Quantum Max Cut on a graph with 6 vertices and 10 edges

On 6 qubits, hᵢⱼ = (1 − SWAPᵢⱼ)/2 projects on a singlet. Bound the top eigenvalue λ of Σ hᵢⱼ over the 10 edges 1–2, 1–5, 2–3, 2–4, 2–5, 3–4, 3–5, 4–5, 4–6, 5–6.

Bounds are rounded outwards (lower ones down, upper ones up). Percentages come from the printed bounds, and the share of λ that the matching achieves is rounded down.

Any state's score bounds λ from below. A maximum cut, {1,3,4,6} | {2,5}, misses 2–5, 3–4, 4–6, and scores 7/2 as a product state. Singlets on the matching 1–5, 2–3, 4–6 leave 1/4 on the other edges, and score 3 + 7/4 = 4.75.

From above, a star of d edges has Σh ≤ (d+1)/2, so the positive parts of 2⟨h⟩ − 1 form a fractional matching. Its dual, yᵢ + yⱼ ≥ 1 with y = 1 on {2,4,5} (0 elsewhere), gives λ ≤ (10 + 3)/2 = 6.5.

Squares of Hermitian operators are nonnegative, and expand by h² = h and {hᵢⱼ, hᵢₖ} = (hᵢⱼ + hᵢₖ − hⱼₖ)/2. Images are under (1 6)(2 4).
  (4 − 2(h₁₂ + h₂₃ + h₂₄) − h₂₅)² = 16 − 7(h₁₂ + h₂₃ + h₂₄) − 4h₂₅ − 2(h₁₃ + h₁₄ + h₃₄) − (h₁₅ + h₃₅ + h₄₅), weight 6, 2 images
  (9 − 4(h₂₃ + h₃₄) − 6h₃₅)² = 81 − 36(h₂₃ + h₃₄) − 48h₃₅ − 8h₂₄ − 12(h₂₅ + h₄₅), weight 1
  (3 − (h₁₅ + h₅₆) − 2h₃₅)² = 9 − 3.5(h₁₅ + h₅₆) − 6h₃₅ − (h₁₃ + h₃₆) − 0.5h₁₆, weight 10
  (3 − 2(h₁₂ + h₁₅ + h₂₅))² = 9 − 6(h₁₂ + h₁₅ + h₂₅), weight 13, 2 images
  (3 − 2(h₂₃ + h₂₄ + h₃₄))² = 9 − 6(h₂₃ + h₂₄ + h₃₄), weight 5
The weighted sum is ≥ 0, with constant 2×6×16 + 81 + 10×9 + 2×13×9 + 5×9 = 642. Dropping non-edges, each coefficient of −h should reach 120:
  1–2, 4–6: 6×7 + 13×6 = 120
  1–5, 5–6: 6×1 + 10×3.5 + 13×6 = 119, short by 1 each
  2–3, 3–4: 6×7 + 6×2 + 36 + 5×6 = 120
  2–4: 2×6×7 + 8 + 5×6 = 122
  2–5, 4–5: 6×4 + 6×1 + 12 + 13×6 = 120
  3–5: 2×6×1 + 48 + 10×6 = 120
Since h ≤ 1, λ ≤ (642 + 2)/120 < 5.3667.

Diagonalization certifies 5.11803 ≤ λ ≤ 5.11804. Measured from the lower end, the stars are 27% off and these squares 4.9%. At level k of a hierarchy, a semidefinite program finds the best sum of squares of degree-k polynomials in Paulis or swaps:
  Pauli level 1 (9 moments): λ ≤ 6.2839, 23% off
  swap level 1 (34 moments): λ ≤ 5.1223, 0.083% off
  Pauli level 2 (34 moments): λ ≤ 5.11804, <0.001% off
  swap level 2 (43 moments, 0.1 s): λ ≤ 5.11804, <0.001% off

Uncertified ⟨h⟩ at swap level 1 (in brackets, the top eigenstate), for one edge of each symmetry class: 0.87 (0.89) on 1–2, 0.52 (0.52) on 1–5, 0.50 (0.52) on 2–3, 0.35 (0.30) on 2–4, 0.09 (0.08) on 2–5, 0.80 (0.80) on 3–5. The relaxation puts 4.008 on the 10 pairs within {1…5}, where a total spin ≥ 1/2 allows (5 − 1)(5 + 3)/8 = 4. That constraint with its symmetry images gives 5.1206, closing 40% of the gap.

Total spin 3 scores 0. For each lower total spin S, the top eigenvalue, and its bound from swap level 1 with ⟨hS²⟩ = S(S+1)⟨h⟩ imposed:
  S = 2, irrep [5,1], dimension 6 − 1 = 5: 3; bound 3.001
  S = 1, irrep [4,2], dimension 15 − 6 = 9: x/2 ≈ 4.651, where x² − 15x + 53 = 0; bound 4.652
  S = 0, irrep [3,3], dimension 20 − 15 = 5: x/2 ≈ 5.118, where x² − 16x + 59 = 0; bound 5.119
Only S = 0 has a bound reaching λ.

By the printed squares alone, the matching achieves 4.75/5.3667 ≥ 88.5% of λ.